Ising asymmetric ladder, with J₁, J₂, J₃, J₄ and h

Each cell of an infinite asymmetric ladder has spins a and b, each ±1. A prime marks a spin of the previous cell, and a double prime one of the cell before that. The energy is the sum over cells of w = J₁ab + J₂aa′ + J₃bb′ + J₄bb″ − h(a + b). Bound the least energy per cell, E₀, over all sequences, for (J₁, J₂, J₃, J₄, h) = (−1, 5, 4, 4, 1), (2, 1, −1, 2, 4) and (2, −2, 3, 6, 13).

Write a cell (a, b) as U = ++, X = +−, Y = −+ or D = −−. A sequence is a walk v → v′ on 16 states, the last two cells, and w(x) is the cost of appending x. For any function u, u(v′) − u(v) telescopes, so E₀ ≥ min [w + u(v′) − u(v)] over all steps. Any cycle's mean cost is an upper bound, and the best u reaches the minimum mean cycle.

For (−1, 5, 4, 4, 1), no step is cheaper than appending U to XD, so E₀ ≥ −1 − 5 − 4 − 4 − 2 = −16. Let fₖ(v) = min [w + fₖ₋₁(v′)], with f₀ = 0, be the least cost of k steps from v.

v | w(U) | w(X) | w(Y) | w(D) | f₁ | f₂ | f₃ | f₄
UU | 10 | −2 | 4 | −12 | −12 | −20 | −28 | −36
UX | 2 | 6 | −4 | −4 | −4 | −20 | −24 | −36
UY | 0 | −12 | 14 | −2 | −12 | −16 | −32 | −36
UD | −8 | −4 | 6 | 6 | −8 | −16 | −24 | −36
XU | 2 | 6 | −4 | −4 | −4 | −16 | −20 | −36
XX | −6 | 14 | −12 | 4 | −12 | −20 | −32 | −40
XY | −8 | −4 | 6 | 6 | −8 | −20 | −28 | −36
XD | −16 | 4 | −2 | 14 | −16 | −20 | −32 | −36
YU | 10 | −2 | 4 | −12 | −12 | −20 | −28 | −36
YX | 2 | 6 | −4 | −4 | −4 | −20 | −24 | −36
YY | 0 | −12 | 14 | −2 | −12 | −16 | −32 | −36
YD | −8 | −4 | 6 | 6 | −8 | −16 | −24 | −36
DU | 2 | 6 | −4 | −4 | −4 | −16 | −20 | −36
DX | −6 | 14 | −12 | 4 | −12 | −20 | −32 | −40
DY | −8 | −4 | 6 | 6 | −8 | −20 | −28 | −36
DD | −16 | 4 | −2 | 14 | −16 | −20 | −32 | −36

Cutting the walk into free pieces of k steps gives E₀ ≥ min fₖ/k = −16, −10, −32/3, −10. Karp's algorithm finds the cycle (UYXD), which gives E₀ ≤ −9, leaving gaps of 30%, 4.3%, 7.2%, 4.3%. Gaps are relative to the full range of the energy per cell, from the minimum to the maximum mean cycle, 23. Take u = min [fₖ + 9k] over k = 0 to 4. Then no excess Δ = w + u(v′) − u(v) + 9 is negative:

v | u | Δ(U) | Δ(X) | Δ(Y) | Δ(D)
UU | −3 | 19 | 8 | 11 | 0
UX | −2 | 13 | 12 | 5 | 0
UY | −5 | 11 | 0 | 23 | 12
UD | 0 | 1 | 0 | 13 | 8
XU | 0 | 8 | 13 | 0 | 5
XX | −5 | 8 | 23 | 0 | 11
XY | −2 | 0 | 5 | 12 | 17
XD | −7 | 0 | 15 | 12 | 23
YU | −3 | 19 | 8 | 11 | 0
YX | −2 | 13 | 12 | 5 | 0
YY | −5 | 11 | 0 | 23 | 12
YD | 0 | 1 | 0 | 13 | 8
DU | 0 | 8 | 13 | 0 | 5
DX | −5 | 8 | 23 | 0 | 11
DY | −2 | 0 | 5 | 12 | 17
DD | −7 | 0 | 15 | 12 | 23

Δ vanishes along XD → DU → UY → YX → XD, which repeats (UYXD), so E₀ = −J₂ − J₄ = −9. The only other such cycle, (UDXY), shares no state with it, so there is no residual entropy. Now vary h ≥ 0 alone. As E₀ is concave, certificates at the crossings and limits (not shown) prove the whole table.

a ground state | E₀ | range
(UYXD) | −9 | 0 ≤ h ≤ 4
(UYXYUD) | (−23 − h)/3 | 4 ≤ h ≤ 7
(UUD) | (−16 − 2h)/3 | 7 ≤ h ≤ 11
(UUX) | (6 − 4h)/3 | 11 ≤ h ≤ 15
(U) | 12 − 2h | h ≥ 15

For (2, 1, −1, 2, 4), no step is cheaper than appending U to XY, so E₀ ≥ 2 − 1 − 1 − 2 − 8 = −10.

v | w(U) | w(X) | w(Y) | w(D) | f₁ | f₂ | f₃ | f₄
UU | −4 | −2 | −2 | 8 | −4 | −8 | −12 | −20
UX | −2 | −4 | 0 | 6 | −4 | −10 | −18 | −22
UY | −6 | −4 | 0 | 10 | −6 | −10 | −14 | −22
UD | −4 | −6 | 2 | 8 | −6 | −12 | −20 | −24
XU | −8 | 2 | −6 | 12 | −8 | −12 | −16 | −20
XX | −6 | 0 | −4 | 10 | −6 | −14 | −18 | −22
XY | −10 | 0 | −4 | 14 | −10 | −14 | −18 | −22
XD | −8 | −2 | −2 | 12 | −8 | −16 | −20 | −24
YU | −4 | −2 | −2 | 8 | −4 | −8 | −12 | −20
YX | −2 | −4 | 0 | 6 | −4 | −10 | −18 | −22
YY | −6 | −4 | 0 | 10 | −6 | −10 | −14 | −22
YD | −4 | −6 | 2 | 8 | −6 | −12 | −20 | −24
DU | −8 | 2 | −6 | 12 | −8 | −12 | −16 | −20
DX | −6 | 0 | −4 | 10 | −6 | −14 | −18 | −22
DY | −10 | 0 | −4 | 14 | −10 | −14 | −18 | −22
DD | −8 | −2 | −2 | 12 | −8 | −16 | −20 | −24

So E₀ ≥ min fₖ/k = −10, −8, −20/3, −6. Karp's algorithm finds the cycle (UUXX), which gives E₀ ≤ −5, leaving gaps of 29%, 18%, 9.8%, 5.9%. Gaps are relative to the full range, 17. Take u = min [fₖ + 5k] over k = 0 to 4. Then no excess Δ = w + u(v′) − u(v) + 5 is negative:

v | u | Δ(U) | Δ(X) | Δ(Y) | Δ(D)
UU | 0 | 1 | 0 | 1 | 8
UX | −3 | 3 | 0 | 3 | 8
UY | −2 | 1 | 0 | 5 | 12
UD | −5 | 3 | 0 | 7 | 12
XU | −3 | 0 | 7 | 0 | 15
XX | −4 | 0 | 5 | 0 | 13
XY | −5 | 0 | 7 | 4 | 19
XD | −6 | 0 | 5 | 4 | 17
YU | 0 | 1 | 0 | 1 | 8
YX | −3 | 3 | 0 | 3 | 8
YY | −2 | 1 | 0 | 5 | 12
YD | −5 | 3 | 0 | 7 | 12
DU | −3 | 0 | 7 | 0 | 15
DX | −4 | 0 | 5 | 0 | 13
DY | −5 | 0 | 7 | 4 | 19
DD | −6 | 0 | 5 | 4 | 17

Δ vanishes along XX → XU → UU → UX → XX, which repeats (UUXX), so E₀ = J₂ − J₄ − h = −5. Other cycles, such as (UXXY) and (UYXX), have no excess either. In all, 10 steps on 8 states lie on such cycles. The largest eigenvalue of their adjacency matrix is the root 1.3161 of x⁴ − 3, whose logarithm, 0.275, is the residual entropy per cell. Now vary h ≥ 0 alone.

a ground state | E₀ | range
(XXYY) | −4 | 0 ≤ h ≤ 2
(UXXY) | (−6 − h)/2 | 2 ≤ h ≤ 4
(UUXX) | −1 − h | 4 ≤ h ≤ 5
(U) | 4 − 2h | h ≥ 5

For (2, −2, 3, 6, 13), no step is cheaper than appending U to XX, so E₀ ≥ 2 − 2 − 3 − 6 − 26 = −35.

v | w(U) | w(X) | w(Y) | w(D) | f₁ | f₂ | f₃ | f₄
UU | −17 | −13 | 9 | 21 | −17 | −36 | −65 | −84
UX | −23 | −7 | 3 | 27 | −23 | −52 | −71 | −88
UY | −13 | −9 | 5 | 17 | −13 | −32 | −61 | −80
UD | −19 | −3 | −1 | 23 | −19 | −48 | −67 | −84
XU | −29 | −1 | −3 | 33 | −29 | −46 | −65 | −94
XX | −35 | 5 | −9 | 39 | −35 | −64 | −81 | −100
XY | −25 | 3 | −7 | 29 | −25 | −42 | −61 | −90
XD | −31 | 9 | −13 | 35 | −31 | −60 | −77 | −96
YU | −17 | −13 | 9 | 21 | −17 | −36 | −65 | −84
YX | −23 | −7 | 3 | 27 | −23 | −52 | −71 | −88
YY | −13 | −9 | 5 | 17 | −13 | −32 | −61 | −80
YD | −19 | −3 | −1 | 23 | −19 | −48 | −67 | −84
DU | −29 | −1 | −3 | 33 | −29 | −46 | −65 | −94
DX | −35 | 5 | −9 | 39 | −35 | −64 | −81 | −100
DY | −25 | 3 | −7 | 29 | −25 | −42 | −61 | −90
DD | −31 | 9 | −13 | 35 | −31 | −60 | −77 | −96

So E₀ ≥ min fₖ/k = −35, −32, −27, −25. Karp's algorithm finds the cycle (UUX), which gives E₀ ≤ −65/3, leaving gaps of 24%, 18%, 9.4%, 5.9%. Gaps are relative to the full range, 170/3. Take u = min [fₖ + (65/3)k] over k = 0 to 4. Then no excess Δ = w + u(v′) − u(v) + 65/3 is negative:

v | u | Δ(U) | Δ(X) | Δ(Y) | Δ(D)
UU | 0 | 14/3 | 0 | 92/3 | 38
UX | −26/3 | 0 | 8/3 | 30 | 122/3
UY | 0 | 26/3 | 4 | 80/3 | 34
UD | −14/3 | 0 | 8/3 | 22 | 98/3
XU | −22/3 | 0 | 58/3 | 26 | 172/3
XX | −62/3 | 0 | 80/3 | 30 | 194/3
XY | −10/3 | 0 | 58/3 | 18 | 148/3
XD | −50/3 | 0 | 80/3 | 22 | 170/3
YU | 0 | 14/3 | 0 | 92/3 | 38
YX | −26/3 | 0 | 8/3 | 30 | 122/3
YY | 0 | 26/3 | 4 | 80/3 | 34
YD | −14/3 | 0 | 8/3 | 22 | 98/3
DU | −22/3 | 0 | 58/3 | 26 | 172/3
DX | −62/3 | 0 | 80/3 | 30 | 194/3
DY | −10/3 | 0 | 58/3 | 18 | 148/3
DD | −50/3 | 0 | 80/3 | 22 | 170/3

Δ vanishes along UX → XU → UU → UX, which repeats (UUX), so E₀ = (J₁ + 3J₂ − J₃ − J₄ − 4h)/3 = −65/3. No other cycle ties. A cheapest fault, …(UUX) XUUX (UUX)…, pays 8/3 on UX → XX. Now vary h ≥ 0 alone.

a ground state | E₀ | range
(UUXX) | −8 − h | 0 ≤ h ≤ 11
(UUX) | (−13 − 4h)/3 | 11 ≤ h ≤ 20
(U) | 9 − 2h | h ≥ 20